The spin of three strongly repelling electrons on a sawtooth ring of 6 triangles

The 12 sites have one orbital each, and the 18 bonds are 1–2–3–4–5–6, 1–6, 1–7, 1–8, 2–7, 2–9, 3–9, 3–10, 4–10, 4–11, 5–11, 5–12, 6–8 and 6–12. The Hamiltonian is H = −t Σ hᵢⱼ + U Σ nᵢ↑nᵢ↓, where hᵢⱼ = Σσ (c†ᵢσ cⱼσ + h.c.) hops along a bond. Here t = 1, so energies are in units of t.

This finite Hubbard model holds three electrons, and E(S) is its lowest energy with total spin S. Which spin does the ground state have at large U, and from which U on can that be proved?

Each U that suffices for the proof is rounded up, and any U up to which a trial state wins is rounded down. Ratios come from the printed numbers.

The one-electron levels are −3.23607, −2.30278 (twice), −0.61803 (twice), 0, 1.23607, 1.30278 (twice), 1.61803 (twice) and 2. The fully polarized state fills the lowest three, for an energy of −7.8416 at any U. Let T be the hopping, P project on states with no doubly occupied site, and Q = 1 − P. At U = ∞ only PTP is left.

S | multiplets in P | in Q | lowest of T | lowest of PTP
1/2 | 440 | 132 | −8.7749 | −7.7619
3/2 | 220 | 0 | −7.8416 | −7.8416

The quartet wins at U = ∞, and since that state feels no repulsion, its energy E* ≈ −7.8416 is an upper bound at every U. For another spin, let γ be the height of PTP above E*, and κ the depth of T below E*, so that Q(H − E*)Q ≥ U − κ. With B = QTP, the Schur complement shows that this spin lies above E* once U > κ + ‖B(PTP − E*)⁻¹B†‖, and more crudely once U > κ + ‖B‖²/γ. For S = 1/2 the crude value is about 0.9333 + 14.21/0.0797. Keeping all of QHQ gives the exact U at which the spin passes E*. Each value is rounded up and verified (0.3 s in all), and covers every larger U.

S | κ | γ | ‖B‖² | U that suffices: crude | with the resolvent | with all of QHQ
1/2 | 0.9333 | 0.0797 | 14.21 | 180 | 50.8 | 44.8

So the ground state is a quartet for every U ≥ 44.8. The crude test asks for 4.0 times that, and the resolvent for 1.13 times. A trial state with S = 1/2 beats E* at U = 44.7 and below. Uncertified values of E(S) − E*, for the spins that depend on U, are:

U | S = 1/2
1 | −0.764
2 | −0.636
5 | −0.398
10 | −0.219
20 | −0.088
50 | 0.008
100 | 0.043

Other electron numbers N < 12 go the same way, where no spin has over 2600 multiplets.

N | E* | other S | κ | γ | ‖B‖² | U with the resolvent | with all of QHQ
2 | −6.0204 (S = 0) | 1 | −0.4816 | 0.4816 | 0.00 | 0 | 0
4 | −9.1880 (S = 1) | 0 | 1.8897 | 0.1834 | 25.79 | 33.2 | 27
4 | the same | 2 | −0.7283 | 0.7283 | 0.00 | 0 | 0